Masses 1, 2 and 4 with charges 1, 3 and 1 in a 2D trap, at coupling 0.2

In the 2D continuum (ħ = 1), with no exchange symmetry imposed,
H = p₁²/2 + p₂²/4 + p₃²/8 + r₁²/2 + 3r₂²/2 + r₃²/2 + 0.6/r₁₂ + 0.2/r₁₃ + 0.6/r₂₃.
Bound the lowest energy E.

Final and intermediate bounds are rounded outwards (lower ones down, upper ones up), with their coefficients rounded in the safe direction. Gaps come from the printed bounds.

1. No repulsion. Dropping the positive repulsion leaves independent oscillators, so E ≥ (1 + √6/2 + 1/2) ≥ 2.724.

2. Tangents. By convexity in r², g/r ≥ 3g/(2d) − gr²/(2d³):
d = 1.4: 0.6/r₁₂ ≥ 0.6428 − 0.219r₁₂²/2
d = 1.4: 0.2/r₁₃ ≥ 0.2142 − 0.073r₁₃²/2
d = 1.2: 0.6/r₂₃ ≥ 0.75 − 0.348r₂₃²/2
The potential is then at least 1.607 + Σ Kᵢⱼrᵢ·rⱼ/2, with K = [0.708, 0.219, 0.073; 0.219, 2.433, 0.348; 0.073, 0.348, 0.579].

3. A sum of squares. For symmetric B and the mass matrix M, Σ ‖(∇ⱼ + (Br)ⱼ)ψ‖²/(2mⱼ) ≥ 0 says that the kinetic energy plus r·BM⁻¹Br/2 is at least Σ Bᵢᵢ/mᵢ. B = [0.82, 0.11, 0.05; 0.11, 2.18, 0.24; 0.05, 0.24, 1.45] leaves
K − BM⁻¹B = [0.028925, 0.0059, 0.000675; 0.0059, 0.0303, −0.0061; 0.000675, −0.0061, 0.022075],
which is diagonally dominant, hence nonnegative. Dropping it, E ≥ 1.607 + (0.82 + 2.18/2 + 1.45/4) ≥ 3.879.

4. A Gaussian trial state. In exp(−r·Cr/20), ⟨pᵢ²⟩ = Cᵢᵢ/10, and each Cartesian component has the covariance 5C⁻¹. A component of rᵢⱼ has the variance σ² = 5(C⁻¹ᵢᵢ + C⁻¹ⱼⱼ − 2C⁻¹ᵢⱼ), and ⟨1/rᵢⱼ⟩ = √(π/2)/σ. Take C = [7, 2, 1; 2, 21, 4; 1, 4, 12], whose leading minors are 7, 143, 1599, with C⁻¹ = [236, −20, −13; −20, 83, −26; −13, −26, 143]/1599.
Kinetic energy: 0.05(7 + 21/2 + 12/4) = 1.025
Trap: 5(236 + 3·83 + 143)/1599 ≤ 1.9638
Repulsion: √(159.9π)·(0.6/√359 + 0.2/√405 + 0.6/√278) ≤ 1.7391
So E ≤ 1.025 + 1.9638 + 1.7391 ≤ 4.728.

Result: 3.879 ≤ E ≤ 4.728. The gap is 42.4% of the trial energy's rise above step 1, 2.004.

Second case. With no exchange symmetry imposed,
H = p₁²/2 + p₂²/4 + p₃²/8 + r₁²/2 + 3r₂²/2 + r₃²/2 + 1.5/r₁₂ + 0.5/r₁₃ + 1.5/r₂₃.

1. No repulsion. As in the last case.

2. Tangents. By convexity in r², g/r ≥ 3g/(2d) − gr²/(2d³):
d = 1.6: 1.5/r₁₂ ≥ 1.4062 − 0.367r₁₂²/2
d = 1.6: 0.5/r₁₃ ≥ 0.4687 − 0.123r₁₃²/2
d = 1.4: 1.5/r₂₃ ≥ 1.6071 − 0.547r₂₃²/2
The potential is then at least 3.482 + Σ Kᵢⱼrᵢ·rⱼ/2, with K = [0.51, 0.367, 0.123; 0.367, 2.086, 0.547; 0.123, 0.547, 0.33].

3. A sum of squares. B = [0.69, 0.21, 0.08; 0.21, 1.99, 0.43; 0.08, 0.43, 0.95] leaves
K − BM⁻¹B = [0.01025, 0.00455, 0.00365; 0.00455, 0.015625, 0.000225; 0.00365, 0.000225, 0.005525],
which is diagonally dominant, hence nonnegative. Dropping it, E ≥ 3.482 + (0.69 + 1.99/2 + 0.95/4) ≥ 5.404.

4. A Gaussian trial state. Take C = [6, 3, 1; 3, 19, 5; 1, 5, 8], whose leading minors are 6, 105, 701, with C⁻¹ = [127, −19, −4; −19, 47, −27; −4, −27, 105]/701.
Kinetic energy: 0.05(6 + 19/2 + 8/4) = 0.875
Trap: 5(127 + 3·47 + 105)/701 ≤ 2.6605
Repulsion: √(70.1π)·(1.5/√212 + 0.5/√240 + 1.5/√206) ≤ 3.5588
So E ≤ 0.875 + 2.6605 + 3.5588 ≤ 7.095.

Result: 5.404 ≤ E ≤ 7.095. The gap is 38.7% of the trial energy's rise above step 1, 4.371.

Third case. With no exchange symmetry imposed,
H = p₁²/2 + p₂²/4 + p₃²/8 + r₁²/2 + 3r₂²/2 + r₃²/2 + 3/r₁₂ + 1/r₁₃ + 3/r₂₃.

1. No repulsion. As in the last case.

2. Tangents. By convexity in r², g/r ≥ 3g/(2d) − gr²/(2d³):
d = 1.8: 3/r₁₂ ≥ 2.5 − 0.515r₁₂²/2
d = 2: 1/r₁₃ ≥ 0.75 − 0.125r₁₃²/2
d = 1.7: 3/r₂₃ ≥ 2.6470 − 0.611r₂₃²/2
The potential is then at least 5.897 + Σ Kᵢⱼrᵢ·rⱼ/2, with K = [0.36, 0.515, 0.125; 0.515, 1.874, 0.611; 0.125, 0.611, 0.264].

3. A sum of squares. B = [0.54, 0.35, 0.04; 0.35, 1.82, 0.56; 0.04, 0.56, 0.63] leaves
K − BM⁻¹B = [0.00675, 0.0019, −0.0009; 0.0019, 0.0169, −0.0008; −0.0009, −0.0008, 0.006375],
which is diagonally dominant, hence nonnegative. Dropping it, E ≥ 5.897 + (0.54 + 1.82/2 + 0.63/4) ≥ 7.504.

4. A Gaussian trial state. Take C = [5, 4, 1; 4, 18, 5; 1, 5, 6], whose leading minors are 5, 74, 341, with C⁻¹ = [83, −19, 2; −19, 29, −21; 2, −21, 74]/341.
Kinetic energy: 0.05(5 + 18/2 + 6/4) = 0.775
Trap: 5(83 + 3·29 + 74)/341 ≤ 3.5778
Repulsion: √(34.1π)·(3/√150 + 1/√153 + 3/√145) ≤ 5.9507
So E ≤ 0.775 + 3.5778 + 5.9507 ≤ 10.304.

Result: 7.504 ≤ E ≤ 10.304. The gap is 36.9% of the trial energy's rise above step 1, 7.58.